Four-photon Rabi model with a Kerr term: can a converged truncation be trusted?

A doublet (σz = ±1, σ₊ = σ₋† = |↑⟩⟨↓|) couples to an untruncated oscillator a. In units of a's quantum,
H = a†a + 0.5σz + 0.03a†²a² + 0.01(a⁴ + a†⁴)(σ₊ + σ₋).
Among the states that H connects to |2,↓⟩ (two quanta), the lowest level seems to settle when a few are kept. Is that plateau the sector's ground energy?

Bounds are rounded outwards (lower ones down, upper ones up). Gaps and percentages come from the printed numbers, and the percentage for the plateau is rounded up.

a⁴σ₊ annihilates |2,↓⟩, and a†⁴σ₊ and a†⁴σ₋ alternately generate |2,↓⟩, |6,↑⟩, |10,↓⟩, |14,↑⟩, |18,↓⟩, …. In this chain d(n) = ⟨n|H|n⟩ and β(n) = ⟨n−1|H|n⟩², counting sites from 0.
|8j+2,↓⟩: d(2j) = (8j+2) − 0.5 + 0.03(8j+2)(8j+1) = 1.92j² + 8.72j + 1.56, β(2j) = 0.0001(8j+2)(8j+1)(8j)(8j−1).
|8j+6,↑⟩: d(2j+1) = (8j+6) + 0.5 + 0.03(8j+6)(8j+5) = 1.92j² + 10.64j + 7.4, β(2j+1) = 0.0001(8j+6)(8j+5)(8j+4)(8j+3).
Thus d = 1.56, 7.4, 12.2, 19.96, 26.68, 36.36, 45, 56.6, … and β = 0, 0.036, 0.504, 2.4024, 7.344, 17.556, 35.88, 65.772, ….

Cut after sites 1, 2, 3, 4, 6 and 8, the chain gives the upper bounds 1.55384211, 1.55379190, 1.55379127, 1.55379126, 1.55379126 and 1.55379126.

Further along, a flat wave of alternating sign has about this energy:
n | (d(n) + d(n+1))/2 | β(n+1) | β(n+2) | mean d minus both √β
2 | 16.08 | 2.4024 | 7.344 | 11.8
4 | 31.52 | 17.556 | 35.88 | 21.3
10 | 100.88 | 391.644 | 552.72 | 57.6
20 | 293.28 | 5096.532 | 6132.456 | 144
40 | 966.08 | 73218.948 | 80604.888 | 412
100 | 5288.48 | 2677117.716 | 2784593.064 | 1984
200 | 20172.48 | 41889243.396 | 42728577.624 | 7164
400 | 78740.48 | 662763318.756 | 669397122.744 | 27124

For any weight q > 0, a link can lower the energy by at most qψ(n)² + (β/q)ψ(n−1)², by a completed square. So H ≥ diag R, with R(n) = d(n) − q(n) − β(n+1)/q(n+1) and q(0) = 0. The weights q(2j) = 0.025(8j+2)(8j+1) and q(2j+1) = 0.025(8j+6)(8j+5) give, for n ≥ 1,
R(2j) = 1.92j² + 8.72j + 1.56 − 0.025(8j+2)(8j+1) − 0.004(8j+4)(8j+3) = 0.064j² + 7.896j + 1.462,
R(2j+1) = 1.92j² + 10.64j + 7.4 − 0.025(8j+6)(8j+5) − 0.004(8j+8)(8j+7) = 0.064j² + 7.96j + 6.426.
So the lowest energy is E ≥ R(0) = 1.512.

Now keep up to 4 sites exact. Beyond site 3, R(n) ≥ R(4) = 17.51 ≥ x = 1.55378, so there the pivots of H − x, eliminated inwards by p(n) = d(n) − x − β(n+1)/p(n+1), are at least q(n). From q(4) = 7.65, rounding down:
p(3): 18.40622 − 7.344/7.65 → 17.44622
p(2): 10.64622 − 2.4024/17.44622 → 10.50851
p(1): 5.84622 − 0.504/10.50851 → 5.79825
p(0): 0.00622 − 0.036/5.79825 → 0.00001
All are positive, so E ≥ 1.55378. Each row below is a separate certificate, whose pivots keep more digits than the worked ones. With S = d(0) − E ≈ 0.00621:
last site kept | lower (pivots) | upper (chain cut there) | gap/S | time
1 | 1.55359 | 1.55385 | 0.042 | 4 ms
2 | 1.5537892 | 1.5537919 | 4.3e-4 | 5 ms
3 | 1.553791227 | 1.553791263 | 5.8e-6 | 6 ms

So the plateau is the lowest level, to within 0.0006% of S. The last trial state peaks on site 0, |2,↓⟩, with ⟨a†a⟩ ≈ 2.00 and ⟨σz⟩ ≈ −0.998 (uncertified). The first bound is short by 673% of S.